Particular solutions in a convex quadrilateral

The vertices are A(0, 0), B(4, 0), C(2, 2) and D(1, 2), anticlockwise. Enclose the lowest eigenvalues of the continuum −∇² with hard walls.

Bounds are rounded outwards (lower ones down, upper ones up), and the relative error ε is rounded up.

In polar coordinates about a corner, with θ = 0 on the next side and continuous across the polygon, write [ν] = J_ν(2.13r) sin νθ. If ν is a multiple of 180°/angle, this vanishes on both adjacent sides. The sum u of the terms below solves −∇²u = 2.13²u exactly, and is fitted to be small on the walls. Every fit starts from an accurate finite-element estimate of the level.

corner | angle | terms | r, θ at (1.6, 1) | value there
A | 63.43° | 5.52[2.838] + 0.79[5.675] | 1.887, 32.0° | 2.434
B | 45° | −5.48[4] − 0.65[8] | 2.600, 22.4° | −2.167
C | 135° | 1.77[4/3] − 1.5[8/3] + 0.7[4] − 1.48[16/3] − 0.38[20/3] | 1.077, 68.2° | 0.931
D | 116.57° | −0.26[1.544] + 0.5[3.088] + 2.2[4.633] − 1.81[6.177] + 0.03[7.721] | 1.166, 57.5° | −0.201

side | u at its midpoint, corner by corner | proved bound on its size along the side
AB | 0.415 − 0.411 = 0.004 | 0.024
BC | −0.410 + 0.382 = −0.028 | 0.031
CD | 0.548 − 0.533 = 0.015 | 0.031
DA | 0.317 − 0.331 = −0.014 | 0.031

On the disc of radius 0.95 about (1.6, 1), the angular mean of u is 0.997 J₀(2.13r), whose square integrates to 0.997²π×0.95²(J₀² + J₁²), with J₀ = 0.210 and J₁ = 0.575 at the rim. So ‖u‖ ≥ 1.02. Then ε = (wall maximum)√area/‖u‖ ≤ 0.031√5/1.02 ≤ 0.068, and Moler–Payne puts a level between 2.13²/(1 ± ε), in [4.24, 4.87]. It is λ₁, since finite elements prove λ₂ ≥ 9.35. Longer sums, with the wavenumber refitted, give:

terms | relative error ε | lower | upper | time
16 | 0.042 | 4.37 | 4.76 | 70 ms
24 | 0.0049 | 4.535 | 4.580 | 0.2 s
32 | 0.00084 | 4.5537 | 4.5615 | 0.2 s
40 | 7.5×10⁻⁵ | 4.55728 | 4.55797 | 0.2 s
48 | 2.5×10⁻⁵ | 4.55750 | 4.55774 | 0.2 s

With one corner left out and all 32 terms placed at the others, ε is 0.019 without C (ν = 4/3), 0.014 without D (ν = 1.544), 0.0031 without A (ν = 2.838) and 0.0031 without B (ν = 4).

Higher levels are enclosed in the same way, and numbered by finite-element bounds on their neighbours.

level | the one before ≤ | the next ≥ | ε, 48 terms | enclosure
2 | 4.56 | 12.1 | 2.2×10⁻⁵ | 9.43265 to 9.43307
3 | 9.44 | 15.7 | 5.0×10⁻⁵ | 12.2748 to 12.2761
4 | 12.3 | 19.0 | 1.9×10⁻⁵ | 16.01795 to 16.01857